Moment hierarchy for the spin-1/2 Heisenberg model on the anisotropic triangular lattice, J = (1, −0.2)

Spins 1/2 sit on the infinite anisotropic triangular lattice. Its 2D cell has one site (A), and A(0,1) is A shifted by (0,1) cells. Each cell's three bonds form two symmetry classes:
class 1, J₁ = 1: A–A(0,1), A–A(1,−1) (making a connected net)
class 2, J₂ = −0.2: A–A(1,0) (making chains)
H = Σ J Sᵢ·Sⱼ counts each bond once, with ħ = 1. Bound the ground-state energy per site, e.

Bounds and proved ranges are rounded outwards (lower ends down, upper ends up), and a tiny safety margin can shift even round values. Gaps and percentages come from the printed numbers.

Let c₁, c₂ be the means of ⟨S·S⟩ over each class. Then e = 2c₁ − 0.2 c₂. Adding angular momenta shows −c₂ ≥ −1/4 on a bond and 4c₁ ≥ −3/2 on a four-arm star (A, A(0,1), A(0,−1), A(1,−1), A(−1,1)). Multiplying by 0.2 and 0.5 and summing gives e ≥ −0.8000.

Any state bounds e from above. These repeat a unit along the given cell vectors, perhaps with commuting or disjoint gates on top, so that interval arithmetic can evaluate them on the infinite lattice.
optimized unit | repeated by | e ≤
two unentangled spins | (1,0) (1,−2) | −0.55 + 10⁻⁶
two spins with 6 commuting gates exp(−iθSᶻSᶻ), one a bond, in local axes | (1,0) (1,−2) | −0.6829
one 16-site cluster | (4,−4) (2,2) | −0.6652
one 16-site cluster joined by three 4-site gates | (4,−4) (2,2) | −0.7029

The matrix ⟨P†Q⟩ over any list of operators is positive semidefinite in every state. A ground state averaged over symmetries keeps its energy, so entries can be equated under translations and 4 point operations, and many vanish or coincide by spin symmetries and time reversal. Optimizing over the remaining entries, or moments, is a semidefinite program, whose dual certificate is verified in interval arithmetic. The list is centred on A, with 1 included, and reach is the sum of an operator's sites' distances from the centre, in bonds. For example, with A, A(0,1), A(1,0) as sites 0 to 2, the matrix's real part, summed over components, includes
P \ Q | S₀ | S₁ | S₂ | iS₀×S₁ | iS₀×S₂
S₀ | 3/4 | c₁ | c₂ | −c₁ | −c₂
S₁ | c₁ | 3/4 | c₁ | c₁ | 0
S₂ | c₂ | c₁ | 3/4 | 0 | c₂
iS₀×S₁ | −c₁ | c₁ | 0 | 3/8 − (1/2)c₁ | (1/2)c₁
iS₀×S₂ | −c₂ | 0 | c₂ | (1/2)c₁ | 3/8 − (1/2)c₂

rung | operators added (how many) | moments | e ≥ | relative gap to −0.7029 | uncertified c₁, c₂ | seconds
1 | Sᵢ to reach 1 (7) | 6 | −1.6501 | 135% | −0.75, 0.75 | <0.1
2 | Sᵢ to reach 4 (61) | 60 | −1.6501 | 135% | −0.75, 0.75 | <0.1
3 | Sᵢ·Sⱼ on bonds to reach 4 (42) | 124 | −0.8931 | 27% | −0.42, 0.25 | <0.1
4 | Sᵢ×Sⱼ on bonds to reach 5 (72) | 360 | −0.7481 | 6.4% | −0.35, 0.21 | 0.4
5 | rank-2 SᵢSⱼ on bonds to reach 4 (42) | 360 | −0.7481 | 6.4% | −0.35, 0.21 | 0.4
6 | products of spins two steps apart to reach 3 (135) | 1003 | −0.7376 | 4.9% | −0.35, 0.21 | 2
7 | three-spin products to reach 2 (60) | 1296 | −0.7331 | 4.3% | −0.35, 0.21 | 3
8 | Sᵢ to reach 6 (127); Sᵢ·Sⱼ on bonds to reach 12 (342); Sᵢ×Sⱼ on bonds to reach 6 (90); rank-2 SᵢSⱼ on bonds to reach 8 (156); products of spins two steps apart to reach 4 (261); three-spin products to reach 4 (276) | 6885 | −0.7268 | 3.4% | −0.34, 0.21 | 150
Rank 2 is the symmetric traceless part of the tensor product, and pairs two steps apart get all three products. Three-spin products live on connected triples, as Sᵢ(Sⱼ·Sₖ) and Sᵢ·(Sⱼ×Sₖ). The levels of a four-arm star require 4c₁ ≥ −1.5, but rungs 1, 2 and 3 have −3.00, −3.00 and −1.68. Rung 4 has −1.40.

Starting from rung 7's −0.7331, each group of operators is either dropped or extended by one shell, and the extensions' gains were used to choose rung 8:
operators | e ≥ if dropped | next reach (how many) | moments | e ≥ if extended
Sᵢ | −0.7476 | 5 (91) | 1581 | −0.7319
Sᵢ·Sⱼ on bonds | −0.7333 | 5 (72) | 1419 | −0.7331
Sᵢ×Sⱼ on bonds | −0.7460 | 6 (90) | 1439 | −0.7328
rank-2 SᵢSⱼ on bonds | −0.7331 | 5 (72) | 1419 | −0.7331
products of spins two steps apart | −0.7383 | 4 (261) | 1921 | −0.7318
three-spin products | −0.7376 | 3 (156) | 1648 | −0.7308
Dropping Sᵢ costs most, 0.0145 or 48% of that rung's gap. Of the extensions that were run, that of three-spin products gains most, 0.0023 or 7.6% of that rung's gap. Adding Sᵢ·Sⱼ on bonds gained 0.757 at first, but only 0.0002 of that is lost by dropping them now.

Rung 8 raises the −0.8000 worked out above to −0.7268, with a separate certificate that isn't printed. So −0.7268 ≤ e ≤ −0.7029, which is 0.1529 to 0.1768 below the unentangled state's −0.55. Quantum Monte Carlo on 900 sites at temperature 1/40 gives an uncertified −0.7110 ± 0.0001, 66% of the way from the lower bound to the upper. Minimizing and maximizing a mean under rung 7 and e ≤ −0.7029 bounds it too.
symmetry-averaged mean | rung 8, uncertified | best trial state | proved range
c₁ | −0.343 | −0.331 | −0.347 to −0.327
c₂ | 0.209 | 0.208 | 0.142 to 0.242
S·S on A–A(1,1) (2 steps) | −0.180 | not run | −0.262 to −0.055
S·S on A–A(1,−2) (2 steps) | 0.211 | not run | 0.129 to 0.246
S·S on A–A(2,1) (3 steps) | −0.159 | not run | −0.278 to 0.113
S·S on A–A(1,2) (3 steps) | 0.162 | not run | ≥ −0.043
S·S on A–A(2,2) (4 steps) | 0.156 | not run | not run

At other values of J₂, rung 7 and a state with commuting gates, its repeating unit and angles chosen afresh for each row, give these bounds, beside the rung's uncertified means:
J₂ | e ≥ | e ≤ | relative gap | c₁ | c₂ | S·S on A–A(1,1)
−0.8 | −0.8638 | −0.8162 | 5.8% | −0.34 | 0.22 | −0.21
−0.6 | −0.8193 | −0.7713 | 6.2% | −0.34 | 0.22 | −0.21
−0.4 | −0.7756 | −0.7268 | 6.7% | −0.34 | 0.22 | −0.20
0 | −0.6922 | −0.6394 | 8.3% | −0.35 | 0.20 | −0.17
0.2 | −0.6535 | −0.5966 | 9.5% | −0.35 | 0.19 | −0.14
0.6 | −0.5909 | −0.4970 | 19% | −0.33 | 0.10 | −0.01